The Neumann gap of a polyomino of 26 squares

· · · A B · · · · · ·
· · C D E F G · · · ·
H I J K L M N O P Q R
S T U V W X · · · · ·
· Y · Z · · · · · · ·

With ∂ψ/∂n = 0 on the boundary of these 26 unit squares, the continuum −∇² has λ₁ = 0. Bound λ₂. Where does the comparison with a graph lose?

Bounds are rounded outwards (lower ones down, upper ones up). Widths come from the printed bounds.

Let m be the mean of ψ on a square. Over adjacent pairs, Σ(m − m′)² ≤ ∫|∇ψ|², and the variance within the squares is at most ∫|∇ψ|²/π². Adding the variances between and within them gives 1/λ₂ ≤ 1/a + 1/π², where a is the gap of the squares' graph Laplacian.

Dropping AD, CJ, DK, FM, GN, HS, IT, JU, KV and MX leaves a tree. Join every pair of squares by its path. By Cauchy–Schwarz, 26/a is at most the largest total length of the paths through one link.

link | smaller side | sizes | each side's summed distances to it | total length
LW | STUVWXYZ | 8, 18 | 17, 47 | 8×18 + 18×17 + 8×47 = 826
LM | MNOPQR | 6, 20 | 15, 51 | 6×20 + 20×15 + 6×51 = 726
VW | STUVYZ | 6, 20 | 10, 66 | 6×20 + 20×10 + 6×66 = 716
EL | ABCDEFG | 7, 19 | 9, 56 | 7×19 + 19×9 + 7×56 = 696
MN | NOPQR | 5, 21 | 10, 71 | 5×21 + 21×10 + 5×71 = 670
NO | OPQR | 4, 22 | 6, 92 | 4×22 + 22×6 + 4×92 = 588
UV | STUY | 4, 22 | 5, 87 | 4×22 + 22×5 + 4×87 = 546
OP | PQR | 3, 23 | 3, 114 | 3×23 + 23×3 + 3×114 = 480
KL | HIJK | 4, 22 | 6, 62 | 4×22 + 22×6 + 4×62 = 468
TU | STY | 3, 23 | 2, 109 | 3×23 + 23×2 + 3×109 = 442
JK | HIJ | 3, 23 | 3, 84 | 3×23 + 23×3 + 3×84 = 390
PQ | QR | 2, 24 | 1, 137 | 2×24 + 24×1 + 2×137 = 346
IJ | HI | 2, 24 | 1, 107 | 2×24 + 24×1 + 2×107 = 286
BE | AB | 2, 24 | 1, 81 | 2×24 + 24×1 + 2×81 = 234
DE | CD | 2, 24 | 1, 81 | 2×24 + 24×1 + 2×81 = 234
EF | FG | 2, 24 | 1, 81 | 2×24 + 24×1 + 2×81 = 234
QR | R | 1, 25 | 0, 161 | 25 + 161 = 186
ST | S | 1, 25 | 0, 133 | 25 + 133 = 158
TY | Y | 1, 25 | 0, 133 | 25 + 133 = 158
HI | H | 1, 25 | 0, 131 | 25 + 131 = 156
AB | A | 1, 25 | 0, 105 | 25 + 105 = 130
CD | C | 1, 25 | 0, 105 | 25 + 105 = 130
FG | G | 1, 25 | 0, 105 | 25 + 105 = 130
VZ | Z | 1, 25 | 0, 95 | 25 + 95 = 120
WX | X | 1, 25 | 0, 81 | 25 + 81 = 106

So a ≥ 13/413 and λ₂ ≥ 0.0313. The full Laplacian has the diagonal (2, 2, 2, 4, 4, 3, 2, 2, 3, 4, 4, 4, 4, 3, 2, 2, 2, 1, 2, 4, 3, 4, 3, 2, 1, 1). With 0.0857 taken off it, the pivots are 1.91, 1.39, 1.91, 2.67, 2.49, 2.51, 1.52, 1.91, 2.39, 2.84, 2.85, 2.83, 2.84, 1.63, 1.30, 1.14, 1.04, −0.047, 1.26, 2.16, 1.73, 2.62, 2.10, 1.68, 0.134, 0.0045. Only R's is negative, so a > 0.0857 and λ₂ ≥ 0.0849. From above, try a bilinear ψ with these corner values:

 ·  ·  · −3 −3 −2  ·  ·  ·  ·  ·  ·
 ·  · −5 −4 −3 −1  3  4  ·  ·  ·  ·
−8 −8 −6 −5 −3  0  3  7 14 19 23 24
−8 −8 −7 −5 −3 −1  2  8 14 19 23 24
−8 −8 −7 −5 −4 −1  0  ·  ·  ·  ·  ·
 · −8 −8 −4 −5  ·  ·  ·  ·  ·  ·  ·

Summed from A to Z, ∫|∇ψ|² = (4 + 16 + 12 + 16 + 40 + 76 + 60 + 0 + 16 + 16 + 24 + 40 + 60 + 154 + 256 + 150 + 96 + 6 + 0 + 6 + 24 + 16 + 40 + 34 + 4 + 4)/6 = 195, ∫ψ² = (382 + 190 + 906 + 514 + 130 + 94 + 678 + 2304 + 1900 + 1198 + 588 + 130 + 66 + 976 + 4288 + 9876 + 15924 + 19884 + 2304 + 2028 + 1308 + 658 + 202 + 16 + 2164 + 730)/36 = 11573/6 and ∫ψ = 1/4. Without its mean, ψ gives λ₂ ≤ 0.102. On triangles of diameter h, Crouzeix–Raviart elements with Liu's correction, and conforming linear ones, give these lower and upper bounds:

h | edges | lower | upper | width/upper | time
1 | 173 | 0.088 | 0.101 | 13% | 20 ms
1/2 | 658 | 0.0920 | 0.0965 | 4.7% | 40 ms
1/4 | 2564 | 0.0933 | 0.0951 | 1.9% | 50 ms
1/8 | 10120 | 0.09385 | 0.09454 | 0.73% | 0.6 s (also bounding λ₃ to λ₆)

Test each step on an accurate normalized trial state, of energy 0.09419 (uncertified). Its Σ(m − m′)² is 0.0861, which is 91% of that energy. Its means carry 99.3% of the norm, and their Rayleigh quotient on the graph is 0.0867, against a ≈ 0.0858. The largest jumps in m are 0.14 at NO, 0.13 at OP, 0.096 at MN and 0.094 at PQ.